How a Zeeman field on C1 polarizes the rest of acrolein

Acrolein, C₃H₄O, is the planar all-trans zigzag CH₂–CH–CH–O, numbered 1 to 4 in that order. Its chain bonds lie in the yz plane at ±30° to +y, with the even atoms towards +z, and all its angles are 120°. It has C1–C2 = 1.34, C2–C3 = 1.48, C3–O4 = 1.22 and C–H = 1.09 Å. Ĥ is the Coulomb Hamiltonian of 4 π electrons (26 more are frozen) in 4 orbitals: π₁² π₂² of Hartree–Fock (RHF) in cc-pVDZ, and the 2 virtual π combinations closest to the STO-3G space. Its rounded integrals define a finite-basis problem, not the continuum one. Energies are in Eh, with totals counted from E(RHF) = −190.776 Eh. The Fock levels are π₁ −0.534 (50% on O4), π₂ −0.393 (43% on C1), π₃ 0.175 (34% on C1) and π₄ 0.351 (37% on C2). Percentages are uncertified weights of orbitals on atoms and, below, of vectors in excitations i → a of the RHF determinant (only the largest are listed).

ψ is the lowest of 20 ¹A′ states (in Cs), with energy E₀. Let O_b be the π spin S_z on atom b, in Löwdin-orthogonalized projections of the valence STO-3G functions. Adding −εO_a to Ĥ, where a is C1, changes ⟨O_b⟩ by εR_b to first order. Bound R_b, first when b is O4. Bounds are rounded outwards. Widths are taken from the printed bounds; other table entries, intermediate steps and diagnostics use unrounded values.

As an exception, the self-response's ratio to the uncoupled one comes from the printed numbers. Its range is rounded outwards.

R_b = 2⟨f|K⁻¹|g⟩, where K = Ĥ − E₀, and f and g are O_aψ and O_bψ, both triplets. An untimed diagonalization, then verified, supplies ψ and the gap in K ⪰ Δ for each symmetry in which f has a part:
symmetry | states | lowest state | Δ | f consists of | ‖f‖ | ‖g‖ | ⟨f, g⟩
³A′ | 15 | 78% π₂ → π₃ | 0.195 | 56% π₂ → π₃ and 34% π₂ → π₄ | 0.4126 | 0.3987 | −0.019

For any x and y, with residuals r = f − Kx and s = g − Ky, J = ⟨f, y⟩ + ⟨x, s⟩ is off by ⟨r|K⁻¹|s⟩. As ‖2K⁻¹ − 1/Δ‖ ≤ 1/Δ, R_b lies in 2J + (⟨r, s⟩ ± ‖r‖‖s‖)/Δ (Barnsley–Robinson). With x = y = 0 this is (−0.01896 ± 0.4126×0.3987)/0.195 ≈ [−0.95, 0.75]. Taking x = f/ω, with f's mean excitation energy ω = 0.215, and y likewise, gives −0.3176 + (−0.002654 ± 0.09305×0.09046)/0.195 ≈ [−0.375, −0.288]. Later rows make J stationary in larger spaces: the span of O_cψ over all atoms c, or excitations of the determinant. Widths are relative to the uncertified R_b = −0.336.
x and y | dimension | ms | 2J | centre shift | ± | R_b | relative width | R_a
x = y = 0 | 0 | 0.5 | 0 | −0.097 | 0.844 | [−0.95, 0.75] | 506% | [0.00, 1.75]
x ∝ f, y ∝ g | 1 | 0.6 | −0.3176 | −0.0136 | 0.0432 | [−0.375, −0.288] | 26% | [1.587, 1.677]
span of all O_cψ | 3 | 0.8 | −0.3377 | 0.0033 | 0.0112 | [−0.346, −0.323] | 6.8% | [1.628, 1.646]
singles | 4 | 0.7 | −0.272 | −0.139 | 0.498 | [−0.91, 0.09] | 298% | [1.37, 2.59]
up to doubles | 11 | 0.6 | −0.279 | −0.136 | 0.474 | [−0.89, 0.06] | 283% | [1.40, 2.59]

2J is no bound off the diagonal: it is too high in the row 'x ∝ f, y ∝ g' and too low in 'span of all O_cψ'. The 3 vectors made from the correlated ψ give an interval 41 times narrower than the 11 excitations of the determinant.

For all atoms, beside the uncertified sum over uncoupled RHF orbitals:
b | bonds from C1 | ⟨f, g⟩ | uncoupled | x ∝ f, y ∝ g | span of all O_cψ | first of all the trial spaces to fix the sign
C1 | 0 | 0.1703 | 0.395 | [1.587, 1.677] | [1.628, 1.646] | x ∝ f, y ∝ g
C2 | 1 | −0.1572 | −0.340 | [−1.54, −1.36] | [−1.461, −1.445] | x ∝ f, y ∝ g
C3 | 2 | 0.0059 | −0.009 | [0.07, 0.23] | [0.137, 0.164] | x ∝ f, y ∝ g
O4 | 3 | −0.0190 | −0.045 | [−0.375, −0.288] | [−0.346, −0.323] | x ∝ f, y ∝ g

The signs provably alternate with the number of bonds. The uncoupled estimate has the wrong sign at C3. By the best bounds on R_a, the self-response is 4.12 to 4.17 times the uncoupled one.